Raising a lower bound with T1 and T2 operators, a few at a time: 4 electrons in 4 orbitals of cyclopropenone with its C4–H6 bond stretched to 2.40 Å

Cyclopropenone (C₃H₂O, SMILES O=C1C=C1, with its heavy atoms numbered from the left), with its C4–H6 bond stretched from 1.07 to 2.40 Å. Bond lengths in Å: C2–C3, C2–C4 1.43; C3–C4 1.35. We keep 4 electrons in 4 localized RHF/6-31G orbitals, and freeze the other 24. Filled in the mean field: 1 = σ(C4–H6), 2 = π(C2–C3–C4). Empty: 3 = π*(C3–C4), 4 = σ*(C4–H6).

Let a_p and b_p remove an up and a down electron from orbital p, and E_pq = a_p†a_q + b_p†b_q. Then H = Σ h_pq E_pq + ½ Σ (pq|rs) (E_pq E_rs − δ_qr E_ps) is defined by these rounded integrals, with h_pq = h_qp and (pq|rs) = (qp|rs) = (rs|pq). Any others are set to zero. That can drop small repulsion integrals, apart from their mean field, which we add to h. With that and the rounding, this H is only a model of the active space. Energies are in millihartree.
h11 = −1595, h22 = −1545, h33 = −1295, h44 = −1239, h14 = −227, h23 = 162
(11|11) = 466, (11|22) = 308, (11|33) = 371, (11|44) = 419, (22|22) = 432, (22|33) = 442, (22|44) = 272, (33|33) = 500, (33|44) = 316, (44|44) = 452
(12|12) = 19, (13|13) = 41, (14|14) = 136, (23|23) = 121, (24|24) = 7, (34|34) = 15
(11|14) = 87, (11|23) = −98, (22|14) = 74, (22|23) = 7, (33|14) = 108, (33|23) = −30, (44|14) = 2, (44|23) = −64
(12|13) = −27, (12|24) = 8, (12|34) = −14, (13|24) = −13, (13|34) = 20, (14|23) = −48, (24|34) = −8

E₀ is the lowest energy of this finite-basis H for N↑ = 2 up and N↓ = 2 down electrons. Write u_p = a_p†a_p and d_p = b_p†b_p for the occupations. ⟨H⟩ is linear in the moments, the expectation values of normal-ordered products, which make up the reduced density matrices (RDMs). As H is real, we can take the state to be real, so that a product and its adjoint have the same moment. We also average every state over exchanging up and down, so that ⟨d1⟩ = ⟨u1⟩ and so on. Minimizing ⟨H⟩ over all values of the moments that meet a chosen set of necessary conditions is a semidefinite program, and gives a lower bound (the variational 2-RDM method, or bootstrap).

The N-representability conditions that we impose are:
- Sum rules: ⟨(N↑ − 2)X⟩ = ⟨(N↓ − 2)X⟩ = 0, where X is 1, a_p†a_q or b_p†b_q.
- The square O†O has ⟨O†O⟩ ≥ 0 for every real combination O of the operators in a chosen basis, so that their moment matrix ⟨A†B⟩ is positive semidefinite. It has a block for each way of changing N↑ and N↓, up to exchanging them: a†a (with b†b and 1), a†b, aa, ba, a†a†, a†b†, a and a†. Complete blocks give the P (pair), Q (hole pair) and G (particle–hole) conditions.

For a cubic operator O, the three-body terms cancel in the anticommutator {O†, O} = O†O + OO†, which we take as its square. So ⟨{O†, O}⟩ ≥ 0 is one more condition on the same moments (Erdahl). Cubic operators in the basis get blocks of their own, with entries ⟨{A†, B}⟩. The blocks are a†aa (with b†ba) and b†aa, which if complete give the T2 condition, and aaa and baa, which give T1.

This H is small enough to diagonalize, so we do that first. To make a trial state, we take the main kets of the exact lowest state, and optimize and round their amplitudes. This trial state, which we don't normalize, gives an upper bound. In its kets, pq creates the singlet pair a_p†b_q† + a_q†b_p†, and pp creates a_p†b_p†.
ψ = 500|11 22⟩ − 116|22 44⟩ − 75|11 33⟩ − 28|14 22⟩ − 22|12 34⟩ + 21|33 44⟩ − 17|22 33⟩ − 12|11 23⟩ + 7|14 33⟩ + 7|23 44⟩ + 6|14 23⟩
Its energy is U ≈ −4246.493, and its correlation energy, counted from its first ket, is 58. The orbitals hold 1.88, 1.94, 0.06 and 0.12 electrons. By the gap we mean U minus the lower bound, and by a gain or loss a rise or fall of the lower bound. We also use E₀ to judge our progress and decide when to stop.

We start with every linear and quadratic operator in the basis. The bound is then −4250.14.

At each step we look for single operators or small groups that would rule out the current minimizer, and shortlist them, mainly by cheap estimates that use ψ. We try each candidate by solving again, and keep the one that raises the bound most per operator. Those that we show or work through are picked afterwards: the winner, and a sample that favours large gains and violations. Choices are made before rounding, and ties or very near ties are broken arbitrarily. Gains, losses and computed bounds follow from the rounded gaps, so a very small gain or loss shows as zero. Moments, matrix entries, weights and other diagnostics are each rounded from unrounded values, so they can disagree in the last digits, or show as zero when small. Numbers are computed in floating point unless they are called proved. Proved bounds are rounded outwards, and the windows between them come from the printed numbers, as do percentages. By the minimizer we mean the optimal moments, taken near their analytic centre if they aren't unique.

The dual solution is a certificate: it writes ⟨H⟩ as the bound plus nonnegative terms, such as weighted squares. A term's slack is its value in ψ, so the slacks add up to the gap and show where the bound, or ψ, falls short. In a tight certificate, an operator's square can therefore have a large weight only if the operator nearly annihilates ψ. A certificate's split into squares isn't unique, so squares that we quote in different places can come from different splits. If a square averages to −v at the minimizer, forcing it up to zero should raise the bound by about kv²/2, where k is its stiffness. A new operator often gains more than that, since it allows other squares too. One extra solve gives the stiffness of every square: 1/k = gᵀ(∇²Φ)⁻¹g, where g is the gradient of that average with respect to the independent moments, and Φ = −μ Σ log det is the interior-point solver's barrier, summed over the blocks and scalar inequalities, at the central path's point with μ = gap/200.

Step 1. The gap is 3.65. We try 22 candidates, and show 6.
Slack in each block or other part of the certificate, leaving out any that rounds to zero: a†a 2.19, a†b 0.36, aa 0.04, ba 0.73, a†a† 0.04, a†b† 0.29.
Terms with most slack, taking at most one from each block: the square of u4 + d4 + 0.97 u1 − 2.03 + … with weight 106 has 0.6; the square of a1†b1 − 0.87 a3†b3 + 0.7 a2†b3 − 0.32 a4†b4 + … with weight 69 has 0.29; the square of b3a3 − 0.87 b4a4 + 0.38 b4a1 + 0.38 b1a4 + … with weight 93 has 0.23.
The off-diagonal moments that lower the minimizer's energy most, relative to ψ, are ⟨a2†b2†b3a3⟩ = −0.159 (−0.147 in ψ; coefficient 242 in ⟨H⟩, counting every term with this moment), ⟨a1†b1†b4a4⟩ = −0.224 (−0.218 in ψ; coefficient 272 in ⟨H⟩) and ⟨a1†b1†b3a3⟩ = −0.051 (−0.031 in ψ; coefficient 82 in ⟨H⟩).
add | lowest eigenvector of the enlarged matrix | eigenvalue −v | eigenvector's square in ψ | k | kv²/2 | gain
a4†a3a2, b1†b2a2, b4†b3a2 | 0.7 a4†a3a2 + 0.6 b4†b3a2 − 0.3 b1†b2a2 | −0.0034 | 0.0026 | 58000 | 0.34 | 0.38
b1†a4a1, b2†a3a1 | b1†a4a1 + 0.2 b2†a3a1 | −0.0026 | 0.00031 | 44000 | 0.15 | 0.18
b1†a4a3, b3†a4a1 | b3†a4a1 − 0.05 b1†a4a3 | −0.0019 | 0.00040 | 120000 | 0.22 | 0.35
b2†a4a3, b3†a3a1, b4†a3a2 | 0.8 b4†a3a2 + 0.6 b3†a3a1 − 0.07 b2†a4a3 | −0.0047 | 0.0014 | 49000 | 0.54 | 0.72
b2a2a1, b4a4a1, b3a4a2 | 0.8 b4a4a1 − 0.6 b3a4a2 − 0.07 b2a2a1 | −0.0047 | 0.0014 | 49000 | 0.54 | 0.72
b3a4a1, b4a4a2 | b3a4a1 − 0.2 b4a4a2 | −0.0028 | 0.00021 | 45000 | 0.18 | 0.21
We keep b2†a4a3, b3†a3a1 and b4†a3a2. To see why b3†a3a1 and b2†a4a3 go together, note that (b3†a3a1)†|12 34⟩ = −(b2†a4a3)†|11 22⟩ and (b3†a3a1)†|14 23⟩ = (b2†a4a3)†|11 22⟩. In ψ, |12 34⟩, |14 23⟩ and |11 22⟩ have amplitudes −22, 6 and 500, so they cancel in the adjoint of b3†a3a1 − 0.056 b2†a4a3. Its square averages to 0.0034 in ψ, against 0.0064 for b3†a3a1 alone. The new certificate has b2†a4a3 in the square of b4†a3a2 + 0.5 b3†a3a1 − 0.04 b2†a4a3, with weight 205.

Step 2. The gap is 2.926. We try 22 candidates, and show 7.
(a) The minimizer has ⟨u3d3⟩ = 0.028 (0.024 in ψ) and ⟨a3†b4†b3a4⟩ = 0.0025 (0.0045 in ψ; coefficient 30 in ⟨H⟩). For A = b1†a4a1, B = b3†a3a1, C = b4†a4a1 and D = b3†a4a2,
⟨{A†, A}⟩ = ⟨u1⟩ + ⟨u1u4⟩ − ⟨u1d1⟩ − ⟨u1d4⟩ = 0.0008
⟨{A†, B}⟩ = −⟨a1†b3†b4a3⟩ = 0.0029, ⟨{B†, B}⟩ = ⟨u3⟩ + ⟨u1u3⟩ − ⟨u1d3⟩ − ⟨u3d3⟩ = 0.005
⟨{A†, C}⟩ = ⟨a1†a4⟩ − ⟨d1a1†a4⟩ − ⟨d4a1†a4⟩ = −0.0008, ⟨{B†, C}⟩ = −⟨a3†b4†b3a4⟩ = −0.0025, ⟨{C†, C}⟩ = ⟨u4⟩ + ⟨u1u4⟩ − ⟨u1d4⟩ − ⟨u4d4⟩ = 0.001
⟨{A†, D}⟩ = −⟨a1†b2†b1a3⟩ = −0.003, ⟨{B†, D}⟩ = ⟨a1†a3†a4a2⟩ = 0.019, ⟨{C†, D}⟩ = −⟨a1†b3†b4a2⟩ = −0.014, ⟨{D†, D}⟩ = ⟨u3⟩ + ⟨u2u4⟩ − ⟨u2d3⟩ − ⟨u3d4⟩ = 0.074
So O = A − 0.9B + 0.9C + 0.4D has ⟨{O†, O}⟩ = −0.011, against 0.0014 in ψ.
Adding b1†a4a1, b3†a4a2 and b4†a4a1 would give the enlarged matrix the lowest eigenvalue −0.0047, whose eigenvector's square has stiffness 110000, which suggests a gain of 1.2. They gain 1.467, and separately they gain 0.325, 0.262 and 0.152.
(b) The minimizer has ⟨u2u3⟩ = 0.0012 (0.0028 in ψ) and ⟨u3d4⟩ = 0.0080 (0.0066 in ψ). For A = b4†a3a2, B = b3†a4a2 and C = b2†a4a3,
⟨{A†, A}⟩ = ⟨u4⟩ + ⟨u2u3⟩ − ⟨u2d4⟩ − ⟨u3d4⟩ = 0.0007
⟨{A†, B}⟩ = −⟨a3†b3†b4a4⟩ = −0.0087, ⟨{B†, B}⟩ = ⟨u3⟩ + ⟨u2u4⟩ − ⟨u2d3⟩ − ⟨u3d4⟩ = 0.074
⟨{A†, C}⟩ = ⟨a2†b2†b4a4⟩ = 0.012, ⟨{B†, C}⟩ = −⟨a2†b2†b3a3⟩ = 0.16, ⟨{C†, C}⟩ = ⟨u2⟩ − ⟨u2d3⟩ − ⟨u2d4⟩ + ⟨u3u4⟩ = 0.92
So O = A + 0.2B − 0.05C has ⟨{O†, O}⟩ = −0.0019, against 0.00056 in ψ.
Adding b3†a4a2 would give eigenvalue −0.0022 and stiffness 85000, so we expect 0.21. It gains 0.262.
Gains from other candidates: b1†a4a1 → 0.325; b1†a4a1 and b3†a4a2 → 0.748; b2†a4a2 → 0.026; b3a2a1, b1a3a2 and b4a3a2 → 0.416; b3a2a1, b1a3a2 and b3a4a2 → 0.415.
We keep b1†a4a1, b3†a4a2 and b4†a4a1.

Step 3. The gap is 1.459. We try 22 candidates, and show 8.
Terms with most slack: the square of a2†a3 + b2†b3 − 0.61 u1 + 1.26 + … with weight 143 has 0.39; the square of a4†b4 + 0.92 a3†b3 + 0.78 a1†b4 − 0.3 a1†b1 + … with weight 107 has 0.08.
(a) The minimizer has ⟨u1u4⟩ = 0.0007 (0.0018 in ψ). For A = b1a4a1 and B = b3a4a3,
⟨{A†, A}⟩ = 1 − 2⟨u1⟩ − ⟨u4⟩ + ⟨u1u4⟩ + ⟨u1d1⟩ + ⟨u1d4⟩ = −0.0004
⟨{A†, B}⟩ = ⟨a1†b1†b3a3⟩ = −0.037, ⟨{B†, B}⟩ = 1 − 2⟨u3⟩ − ⟨u4⟩ + ⟨u3u4⟩ + ⟨u3d3⟩ + ⟨u3d4⟩ = 0.92
So O = A + 0.04B has ⟨{O†, O}⟩ = −0.0019, against 0.00004 in ψ.
Adding b1a4a1 and b3a4a3 would give eigenvalue −0.0019 and stiffness 100000, so we expect 0.18. They gain 0.193, and separately they gain 0.009 and 0.000.
(b) The minimizer has ⟨u2d4⟩ = 0.0521 (0.0540 in ψ) and ⟨u1d4⟩ = 0.0054 (0.0060 in ψ). For A = b4a2a1 and B = b4a4a2,
⟨{A†, A}⟩ = 1 − ⟨u1⟩ − ⟨u2⟩ − ⟨u4⟩ + ⟨u1u2⟩ + ⟨u1d4⟩ + ⟨u2d4⟩ = 0.0023
⟨{A†, B}⟩ = ⟨a1†a4⟩ − ⟨u2a1†a4⟩ − ⟨d4a1†a4⟩ = −0.0160, ⟨{B†, B}⟩ = 1 − ⟨u2⟩ − 2⟨u4⟩ + ⟨u2u4⟩ + ⟨u2d4⟩ + ⟨u4d4⟩ = 0.069
So O = A + 0.2B has ⟨{O†, O}⟩ = −0.0013, against 0.00044 in ψ.
Adding b4a2a1 and b4a4a2 would give eigenvalue −0.0013 and stiffness 170000, so we expect 0.14. They gain 0.101, though neither helps alone.
(c) The minimizer has ⟨a1†b4†b2a3⟩ = 0.0023 (0.0004 in ψ; coefficient −52 in ⟨H⟩) and ⟨u3d4⟩ = 0.0085 (0.0066 in ψ). For A = b2†a2a1, B = b4†a3a2 and C = b2†a4a2,
⟨{A†, A}⟩ = ⟨u2⟩ + ⟨u1u2⟩ − ⟨u1d2⟩ − ⟨u2d2⟩ = 0.0004
⟨{A†, B}⟩ = ⟨a1†b4†b2a3⟩ = 0.0023, ⟨{B†, B}⟩ = ⟨u4⟩ + ⟨u2u3⟩ − ⟨u2d4⟩ − ⟨u3d4⟩ = 0.0015
⟨{A†, C}⟩ = −⟨u2a1†a4⟩ + ⟨d2a1†a4⟩ = 0.0025, ⟨{B†, C}⟩ = −⟨a2†b3†b4a4⟩ = −0.0018, ⟨{C†, C}⟩ = ⟨u2⟩ + ⟨u2u4⟩ − ⟨u2d2⟩ − ⟨u2d4⟩ = 0.008
So O = A − 0.8B − 0.4C has ⟨{O†, O}⟩ = −0.0042, against 0.00058 in ψ.
Adding b2†a2a1 and b2†a4a2 would give eigenvalue −0.0034 and stiffness 22000, so we expect 0.13. They gain 0.370, and separately they gain 0.129 and 0.134.
Gains from other candidates: b1†a3a2 → 0.142; b2†a2a1 → 0.129; b2†a2a1, b2†a3a1 and b2†a4a2 → 0.459; b3†a4a1 → 0.001; b3†a4a3 → 0.179.
We keep b2†a2a1 and b2†a4a2.

Step 4. The gap is 1.089. We try 22 candidates, and show 7.
Off the diagonal, the energy is lowered most by ⟨a1†a2†a4a3⟩ = −0.018 (−0.010 in ψ; coefficient 140 in ⟨H⟩), ⟨a1†b2†b3a4⟩ = 0.057 (0.052 in ψ; coefficient −192 in ⟨H⟩), ⟨d3a1†a4⟩ = −0.0044 (−0.0024 in ψ; coefficient 432 in ⟨H⟩) and ⟨u3a1†a4⟩ = −0.0024 (−0.0009 in ψ; coefficient 352 in ⟨H⟩).
The minimizer has ⟨a3†b4†b3a4⟩ = 0.0049 (0.0045 in ψ; coefficient 30 in ⟨H⟩) and ⟨u4d4⟩ = 0.0516 (0.0510 in ψ). For A = b4†a4a1, B = b3†a3a1, C = b1†a4a1 and D = b2†a3a1,
⟨{A†, A}⟩ = ⟨u4⟩ + ⟨u1u4⟩ − ⟨u1d4⟩ − ⟨u4d4⟩ = 0.00336
⟨{A†, B}⟩ = −⟨a3†b4†b3a4⟩ = −0.00491, ⟨{B†, B}⟩ = ⟨u3⟩ + ⟨u1u3⟩ − ⟨u1d3⟩ − ⟨u3d3⟩ = 0.00778
⟨{A†, C}⟩ = ⟨a1†a4⟩ − ⟨d1a1†a4⟩ − ⟨d4a1†a4⟩ = −0.00065, ⟨{B†, C}⟩ = −⟨a1†b3†b4a3⟩ = 0.00148, ⟨{C†, C}⟩ = ⟨u1⟩ + ⟨u1u4⟩ − ⟨u1d1⟩ − ⟨u1d4⟩ = 0.0038
⟨{A†, D}⟩ = −⟨a2†b4†b3a4⟩ = 0.0016, ⟨{B†, D}⟩ = ⟨a2†a3⟩ − ⟨d1a2†a3⟩ − ⟨d3a2†a3⟩ = −0.0105, ⟨{C†, D}⟩ = −⟨a1†b3†b4a2⟩ = −0.0142, ⟨{D†, D}⟩ = ⟨u2⟩ + ⟨u1u3⟩ − ⟨u1d2⟩ − ⟨u2d3⟩ = 0.073
So O = A + 0.7B + 0.5C + 0.2D has ⟨{O†, O}⟩ = −0.00059, against 0.00055 in ψ.
Adding b2†a3a1 would give eigenvalue −0.00087 and stiffness 110000, so we expect 0.042. It gains 0.089.
Other candidates:
add | eigenvector | −v | in ψ | k | kv²/2 | gain
b2†b4a1, b3†b4a1, b3†b4a4 | 0.8 b2†b4a1 + 0.6 b3†b4a1 − 0.2 b3†b4a4 | −0.00054 | 0.0018 | 54000 | 0.008 | 0.007
b1†a3a2 | 0.6 b1†a3a2 − 0.6 b4†a3a2 + 0.3 b2†a4a2 − 0.3 b1†a4a1 + … | −0.00061 | 0.00057 | 180000 | 0.033 | 0.069
b3†a4a3 | 0.7 b3†a4a3 − 0.5 b1†a4a1 + 0.4 b3†a3a1 − 0.3 b4†a4a1 + … | −0.0012 | 0.00016 | 64000 | 0.046 | 0.085
b1a2a1, b3a3a2 | b3a3a2 − 0.04 b1a2a1 | −0.00039 | 0.000027 | 160000 | 0.012 | 0.013
b4a2a1, b4a3a1, b4a4a2 | 0.9 b4a2a1 − 0.3 b4a3a1 + 0.3 b4a4a2 | −0.0014 | 0.00034 | 120000 | 0.12 | 0.176
b4a2a1, b3a4a1, b4a4a2 | 0.8 b4a2a1 − 0.5 b3a4a1 + 0.3 b4a4a2 | −0.0016 | 0.00012 | 130000 | 0.17 | 0.164
We keep b2†a3a1, which takes two electrons from σ(C4–H6) and π*(C3–C4) and puts one into π(C2–C3–C4).

Step 5. The gap is 1.000. We try 22 candidates, and show 7.
Slack by part: a†a 0.72, a†b 0.02, ba 0.11, a†b† 0.04, b†aa 0.11.
The minimizer has ⟨u4d4⟩ = 0.0520 (0.0510 in ψ) and ⟨u3a1†a4⟩ = −0.0025 (−0.0009 in ψ; coefficient 352 in ⟨H⟩). For A = b4†a4a3, B = b4†a4a2 and C = b4†a3a1,
⟨{A†, A}⟩ = ⟨u4⟩ + ⟨u3u4⟩ − ⟨u3d4⟩ − ⟨u4d4⟩ = 0.0028
⟨{A†, B}⟩ = ⟨u4a2†a3⟩ − ⟨d4a2†a3⟩ = 0.0024, ⟨{B†, B}⟩ = ⟨u4⟩ + ⟨u2u4⟩ − ⟨u2d4⟩ − ⟨u4d4⟩ = 0.009
⟨{A†, C}⟩ = −⟨u3a1†a4⟩ + ⟨d4a1†a4⟩ = 0.0163, ⟨{B†, C}⟩ = ⟨a1†a3†a4a2⟩ = 0.020, ⟨{C†, C}⟩ = ⟨u4⟩ + ⟨u1u3⟩ − ⟨u1d4⟩ − ⟨u3d4⟩ = 0.072
So O = A + 0.4B − 0.3C has ⟨{O†, O}⟩ = −0.0019, against 0.00042 in ψ.
Adding b4†a3a1, b4†a4a2 and b4†a4a3 would give eigenvalue −0.0016 and stiffness 120000, so we expect 0.15. They gain 0.203, though none of them helps alone.
Other candidates:
add | eigenvector | −v | in ψ | k | kv²/2 | gain
b2†b4a1, b3†b4a1, b3†b4a4 | 0.8 b2†b4a1 + 0.6 b3†b4a1 − 0.2 b3†b4a4 | −0.00067 | 0.0018 | 63000 | 0.014 | 0.011
b1†a2a1, b1†a3a1, b4†a3a1 | 0.8 b1†a2a1 + 0.6 b1†a3a1 − 0.2 b4†a3a1 | −0.0013 | 0.00073 | 74000 | 0.063 | 0.040
b1†a3a2 | 0.7 b1†a3a2 − 0.7 b4†a3a2 + 0.3 b2†a4a2 − 0.1 b3†a4a2 + … | −0.00041 | 0.00033 | 270000 | 0.023 | 0.044
b3†a4a3 | 0.7 b3†a4a3 − 0.5 b1†a4a1 + 0.4 b3†a3a1 − 0.2 b4†a4a1 + … | −0.0011 | 0.00014 | 77000 | 0.047 | 0.084
b4a2a1, b4a3a1, b4a4a2 | 0.9 b4a2a1 − 0.4 b4a3a1 + 0.3 b4a4a2 | −0.0016 | 0.00037 | 120000 | 0.15 | 0.203
b1a4a1, b3a4a3 | b1a4a1 + 0.04 b3a4a3 | −0.00066 | 0.000024 | 140000 | 0.030 | 0.041
We keep b3†a4a3, which takes two electrons from π*(C3–C4) and σ*(C4–H6) and puts one into π*(C3–C4).

Step 6. The gap is 0.916. We try 22 candidates, and show 7.
Terms with most slack: the square of a1†a4 + b1†b4 − 0.42 a2†a3 − 0.51 + … with weight 157 has 0.40; the square of b2†a2a1 − 0.71 b3†a4a3 − 0.63 b3†a3a1 + 0.54 b1†a4a1 + … with weight 119 has 0.12; the square of b3a3 + 0.25 b4a4 + 0.16 b2a2 + 0.1 b1a1 + … with weight 286 has 0.09.
(a) For A = b2†a2a1, B = b3†a4a2, C = b2†a3a1 and D = b3†a2a1,
⟨{A†, A}⟩ = ⟨u2⟩ + ⟨u1u2⟩ − ⟨u1d2⟩ − ⟨u2d2⟩ = 0.00139
⟨{A†, B}⟩ = ⟨a1†b3†b2a4⟩ = −0.00576, ⟨{B†, B}⟩ = ⟨u3⟩ + ⟨u2u4⟩ − ⟨u2d3⟩ − ⟨u3d4⟩ = 0.075
⟨{A†, C}⟩ = ⟨u1a2†a3⟩ − ⟨d2a2†a3⟩ = 0.0082, ⟨{B†, C}⟩ = 0, ⟨{C†, C}⟩ = ⟨u2⟩ + ⟨u1u3⟩ − ⟨u1d2⟩ − ⟨u2d3⟩ = 0.074
⟨{A†, D}⟩ = ⟨a2†a3⟩ − ⟨d1a2†a3⟩ − ⟨d2a2†a3⟩ = 0.0261, ⟨{B†, D}⟩ = −⟨u2a1†a4⟩ + ⟨d3a1†a4⟩ = 0.035, ⟨{C†, D}⟩ = −⟨a2†b2†b3a3⟩ = 0.148, ⟨{D†, D}⟩ = ⟨u3⟩ + ⟨u1u2⟩ − ⟨u1d3⟩ − ⟨u2d3⟩ = 0.91
So O = A + 0.1B − 0.07C − 0.02D has ⟨{O†, O}⟩ = −0.00020, against 0.00021 in ψ.
Adding b3†a2a1 would give eigenvalue −0.00057 and stiffness 760000, so we expect 0.12. It gains 0.145.
(b) The minimizer has ⟨a2†a3⟩ = −0.0265 (−0.0236 in ψ; coefficient 648 in ⟨H⟩) and ⟨u4⟩ = 0.0597 (0.0588 in ψ). For A = b4a2a1, B = b4a3a1 and C = b4a4a2,
⟨{A†, A}⟩ = 1 − ⟨u1⟩ − ⟨u2⟩ − ⟨u4⟩ + ⟨u1u2⟩ + ⟨u1d4⟩ + ⟨u2d4⟩ = 0.0030
⟨{A†, B}⟩ = −⟨a2†a3⟩ + ⟨u1a2†a3⟩ + ⟨d4a2†a3⟩ = −0.0018, ⟨{B†, B}⟩ = 1 − ⟨u1⟩ − ⟨u3⟩ − ⟨u4⟩ + ⟨u1u3⟩ + ⟨u1d4⟩ + ⟨u3d4⟩ = 0.009
⟨{A†, C}⟩ = ⟨a1†a4⟩ − ⟨u2a1†a4⟩ − ⟨d4a1†a4⟩ = −0.0165, ⟨{B†, C}⟩ = ⟨a1†a3†a4a2⟩ = 0.0196, ⟨{C†, C}⟩ = 1 − ⟨u2⟩ − 2⟨u4⟩ + ⟨u2u4⟩ + ⟨u2d4⟩ + ⟨u4d4⟩ = 0.073
So O = A − 0.5B + 0.3C has ⟨{O†, O}⟩ = −0.0022, against 0.00069 in ψ.
Adding b4a2a1, b4a3a1 and b4a4a2 would give eigenvalue −0.0018 and stiffness 98000, so we expect 0.16. They gain 0.214, though none of them helps alone.
Gains from other candidates: b4†a3a1, b4†a4a2 and b4†a4a3 → 0.214; b4a2a1 and b4a4a2 → 0.070; b1a3a1 and b1a4a3 → 0.021; b2a3a1 and b1a4a1 → 0.000; b1a4a1, b2a4a3 and b3a4a3 → 0.073.
We keep b3†a2a1, which takes two electrons from σ(C4–H6) and π(C2–C3–C4) and puts one into π*(C3–C4).

Step 7. The gap is 0.771. We try 20 candidates, and show 8.
(a) The minimizer has ⟨u4d4⟩ = 0.0521 (0.0510 in ψ) and ⟨u3a1†a4⟩ = −0.0024 (−0.0009 in ψ; coefficient 352 in ⟨H⟩). For A = b4†a4a3, B = b4†a4a2 and C = b4†a3a1,
⟨{A†, A}⟩ = ⟨u4⟩ + ⟨u3u4⟩ − ⟨u3d4⟩ − ⟨u4d4⟩ = 0.0029
⟨{A†, B}⟩ = ⟨u4a2†a3⟩ − ⟨d4a2†a3⟩ = 0.0020, ⟨{B†, B}⟩ = ⟨u4⟩ + ⟨u2u4⟩ − ⟨u2d4⟩ − ⟨u4d4⟩ = 0.009
⟨{A†, C}⟩ = −⟨u3a1†a4⟩ + ⟨d4a1†a4⟩ = 0.0157, ⟨{B†, C}⟩ = ⟨a1†a3†a4a2⟩ = 0.0198, ⟨{C†, C}⟩ = ⟨u4⟩ + ⟨u1u3⟩ − ⟨u1d4⟩ − ⟨u3d4⟩ = 0.073
So O = A + 0.4B − 0.3C has ⟨{O†, O}⟩ = −0.0017, against 0.00042 in ψ.
Adding b4†a3a1, b4†a4a2 and b4†a4a3 would give eigenvalue −0.0014 and stiffness 110000, so we expect 0.11. They gain 0.173, though none of them helps alone.
(b) The minimizer has ⟨u1a2†a3⟩ = −0.0195 (−0.0213 in ψ; coefficient −284 in ⟨H⟩) and ⟨u4⟩ = 0.0596 (0.0588 in ψ). For A = b4a2a1, B = b4a3a1 and C = b4a4a2,
⟨{A†, A}⟩ = 1 − ⟨u1⟩ − ⟨u2⟩ − ⟨u4⟩ + ⟨u1u2⟩ + ⟨u1d4⟩ + ⟨u2d4⟩ = 0.0029
⟨{A†, B}⟩ = −⟨a2†a3⟩ + ⟨u1a2†a3⟩ + ⟨d4a2†a3⟩ = −0.0020, ⟨{B†, B}⟩ = 1 − ⟨u1⟩ − ⟨u3⟩ − ⟨u4⟩ + ⟨u1u3⟩ + ⟨u1d4⟩ + ⟨u3d4⟩ = 0.009
⟨{A†, C}⟩ = ⟨a1†a4⟩ − ⟨u2a1†a4⟩ − ⟨d4a1†a4⟩ = −0.0157, ⟨{B†, C}⟩ = ⟨a1†a3†a4a2⟩ = 0.0198, ⟨{C†, C}⟩ = 1 − ⟨u2⟩ − 2⟨u4⟩ + ⟨u2u4⟩ + ⟨u2d4⟩ + ⟨u4d4⟩ = 0.073
So O = A − 0.4B + 0.3C has ⟨{O†, O}⟩ = −0.0017, against 0.00042 in ψ.
Adding b4a2a1, b4a3a1 and b4a4a2 would give eigenvalue −0.0014 and stiffness 110000, so we expect 0.11. They gain 0.173, though none of them helps alone.
Gains from other candidates: b3†b1a4, b3†b4a4 and b4†b1a3 → 0.002; b1†a3a2 → 0.026; b4†a3a1 and b4†a4a3 → 0.028; b1a2a1 and b3a3a2 → 0.004; b4a2a1, b3a4a1 and b4a4a2 → 0.109; b4a2a1 and b4a4a2 → 0.028.
We keep b4†a3a1, b4†a4a2 and b4†a4a3.

Step 8. The gap is 0.598. We try 18 candidates, and show 8.
Terms with most slack: the square of a1†a4 + b1†b4 − 0.58 a2†a3 − 0.64 + … with weight 120 has 0.24; the square of a1†b2† + a2†b1† − 0.1 a3†b4† − 0.1 a4†b3† + … with weight 31 has 0.07; the square of b4†a4a3 + 0.29 b4†a4a2 − 0.28 b4†a3a1 with weight 199 has 0.06.
add | eigenvector | −v | in ψ | k | kv²/2 | gain
b1†a2a1, b1†a3a1, b4†a2a1 | 0.7 b1†a2a1 + 0.5 b4†a4a2 + 0.4 b1†a3a1 − 0.3 b4†a3a1 + … | −0.0010 | 0.00002 | 210000 | 0.11 | 0.178
b1†a2a1, b4†a2a1 | 0.7 b1†a2a1 + 0.5 b4†a4a2 + 0.5 b4†a4a3 − 0.3 b4†a3a1 + … | −0.00055 | 0.00014 | 260000 | 0.039 | 0.083
b1†a3a2 | 0.8 b1†a3a2 + 0.4 b3†a3a1 + 0.3 b4†a3a2 − 0.2 b2†a2a1 + … | −0.00014 | 0.000025 | 210000 | 0.002 | 0.010
b1†a4a3 | b4†a4a3 + 0.2 b4†a4a2 − 0.2 b4†a3a1 + 0.03 b1†a4a3 | −0.00019 | 0.000062 | 1000000 | 0.018 | 0.029
b2†a4a1 | 0.9 b4†a4a3 − 0.2 b4†a3a1 + 0.2 b4†a4a2 + 0.2 b2†a4a1 | −0.000027 | 0.00021 | 6200000 | 0.002 | 0.005
b2†a3a2, b3†a3a2 | 0.8 b3†a3a2 − 0.4 b4†a4a3 − 0.4 b2†a3a2 + 0.3 b4†a4a2 + … | −0.00037 | 0.00011 | 440000 | 0.030 | 0.049
b3†a3a2 | 0.7 b4†a4a3 − 0.6 b3†a3a2 − 0.3 b4†a3a1 + 0.1 b4†a4a2 | −0.00015 | 0.000040 | 170000 | 0.002 | 0.005
b2a4a1, b3a4a1, b1a4a3 | 0.7 b1a4a3 − 0.6 b2a4a1 + 0.3 b3a4a1 | −0.00035 | 0.00050 | 120000 | 0.007 | 0.009
We keep b1†a2a1, b1†a3a1 and b4†a2a1. Note that b1†a2a1|14 22⟩ = −b4†a2a1|11 22⟩. These kets have amplitudes −28 and 500 in ψ, so they cancel in b1†a2a1 − 0.056 b4†a2a1. Its square averages to 0.00034 in ψ, against 0.0033 for b1†a2a1 alone. The new certificate has b4†a2a1 in the square of b1†a2a1 + 0.79 b4†a4a2 + 0.57 b1†a3a1 − 0.07 b4†a2a1 + …, with weight 122.

Step 9. The gap is 0.420. We try 19 candidates.
Terms with most slack: the square of a2†a3 + b2†b3 − 0.64 a1†a4 − 0.64 b1†b4 + … with weight 119 has 0.13; the square of b4a3 + b3a4 + 0.1 b3a1 + 0.1 b1a3 + … with weight 31 has 0.07; the square of a1†b1† − 0.4 a2†b2† + 0.22 a4†b4† − 0.11 a2†b3† + … with weight 197 has 0.06.
As a check, we then solve for each operator not yet in block b†aa, with these gains: b1†a3a2 → 0.028; b1†a4a2 → 0.004; b1†a4a3 → 0.005; b2†a4a1 → 0.008; b2†a3a2 → 0.004; b3†a4a1 → 0.008; b3†a3a2 → 0.013.
The best of these is also the best of our candidates. We keep b1†a3a2, which takes two electrons from π(C2–C3–C4) and π*(C3–C4) and puts one into σ(C4–H6). Note that b1†a3a2|22 33⟩ = b3†a2a1|11 22⟩. These kets have amplitudes −17 and 500 in ψ, so they cancel in b1†a3a2 + 0.034 b3†a2a1. Its square averages to 0.000005 in ψ, against 0.0011 for b1†a3a2 alone. The new certificate has b1†a3a2 in the square of b1†a3a2 − 0.49 b2†a4a2 + 0.25 b4†a3a2 + 0.04 b3†a2a1 + …, with weight 273, and its cross terms with b1†a3a2 supply 23 of the coefficient 82 of ⟨a1†b1†b3a3⟩ in ⟨H⟩.

Step 10. The gap is 0.392. We try 15 candidates, and show 7.
Slack by part: a†a 0.132, a†b 0.008, ba 0.130, a†b† 0.083, b†aa 0.039.
add | eigenvector | −v | in ψ | k | kv²/2 | gain
b1†a4a2, b2†a3a2, b3†a3a2 | 0.6 b3†a3a2 − 0.5 b2†a3a2 + 0.4 b1†a2a1 − 0.3 b4†a4a3 + … | −0.00025 | 0.000032 | 460000 | 0.014 | 0.041
b2†a4a1 | 0.6 b4†a4a3 + 0.5 b4†a4a2 − 0.4 b2†a4a1 − 0.3 b1†a3a1 + … | −0.000021 | 0.000015 | 4200000 | 0.001 | 0.003
b2†a4a1, b2†a3a2, b3†a3a2 | 0.6 b3†a3a2 − 0.5 b2†a3a2 + 0.4 b1†a2a1 + 0.3 b2†a4a1 + … | −0.00023 | 0.000036 | 810000 | 0.021 | 0.038
b2†a4a1, b3†a4a1 | 0.6 b2†a4a1 + 0.6 b3†a4a1 − 0.4 b4†a4a2 − 0.3 b4†a4a3 + … | −0.00019 | 0.000072 | 560000 | 0.010 | 0.025
b2†a3a2, b3†a3a2 | 0.6 b3†a3a2 + 0.5 b1†a2a1 − 0.4 b2†a3a2 − 0.3 b4†a4a3 + … | −0.00019 | 0.000051 | 900000 | 0.016 | 0.038
b3†a3a2 | 0.7 b3†a3a2 − 0.5 b4†a4a3 + 0.4 b1†a2a1 + 0.3 b1†a3a1 + … | −0.00012 | 0.000028 | 950000 | 0.007 | 0.017
b4a2a1, b3a4a1, b4a4a2 | 0.8 b3a4a1 − 0.5 b4a2a1 − 0.3 b4a4a2 | −0.000051 | 0.0000069 | 410000 | 0.001 | 0.001
We keep b2†a3a2 and b3†a3a2. The new certificate has b2†a3a2 in the square of b3†a3a2 + 0.62 b1†a2a1 − 0.48 b2†a3a2 + 0.15 b4†a3a1 + …, with weight 217, and its cross terms with b2†a3a2 supply all of the coefficient 32 of ⟨a1†b2†b4a2⟩ in ⟨H⟩.

With 20 operators added, the bound is −4246.847 and the gap is 0.354. We stop here, after trying two more steps and undoing them, because they gain little per operator. The first one's best candidate, b1†a4a3 and b2†a4a1, found by adding many operators at once and pruning them, would gain 0.007, which is only 0.0035 per operator.

To judge what completing one block would gain, we can add up kv²/2 over the negative eigenvectors that it would have at the last minimizer:
block | lowest eigenvalue | Σ kv²/2 | gain
a†aa | −0.0016 | 0.31 | 0.292
b†aa | −0.000074 | 0.004 | 0.013
aaa | 0 | 0 | 0.000
baa | −0.000074 | 0.004 | 0.013
Completing every cubic block would leave a gap of 0.062.

Call an orbital full if it holds over 1.5 electrons in ψ, empty if under 0.5, and otherwise half-full. This is what the bound loses when a whole class of operators is taken out of the basis, leaving aside the constant and any linear operators:
takes electrons from | puts them into | operators | loss
full, full | full | 2 | 0.194
empty, full | full | 6 | 0.753
empty, empty | full | 1 | 0.042
full, full | empty | 2 | 0.221
empty, full | empty | 7 | 1.112
empty, empty | empty | 2 | 0.060

The sum-of-squares certificate for the conditions that we chose, rounded to rational numbers and verified in exact arithmetic, proves E₀ ≥ −4246.847. These are some of its main squares:
weight | operator | slack
324 | b4a4 + 0.23 b1a1 − 0.04 b3a2 − 0.04 b2a3 + … | 0.039
296 | b1†a3a2 − 0.6 b2†a4a2 + 0.22 b1†a4a1 + 0.21 b2†a3a1 + … | 0.013
232 | b3†a3a2 − 0.45 b2†a3a2 − 0.43 b4†a4a3 + 0.41 b1†a2a1 + … | 0.008
200 | b3†a3a1 + 0.99 b4†a3a2 − 0.38 b4†a4a1 + 0.3 b3†a4a3 + … | 0.005
163 | b1†a2a1 + 0.26 b1†a3a1 + 0.25 b4†a4a3 − 0.21 b4†a3a1 + … | 0.010
74 | b4†a4a3 + 0.87 b4†a4a2 − 0.48 b4†a3a1 + 0.19 b1†a3a1 + … | 0.007
Since b4†a3a2 takes an electron from the nearly empty π*(C3–C4), and its adjoint puts an electron into the nearly full π(C2–C3–C4), both nearly annihilate ψ, and its square averages to only 0.0011 there.

With the trial state, we have proved −4246.847 ≤ E₀ ≤ −4246.493, a window of 0.354, or 0.61% of ψ's correlation energy. Our earlier diagonalization gave E₀ ≈ −4246.514, so the lower bound is off by 0.333 and the upper by 0.021.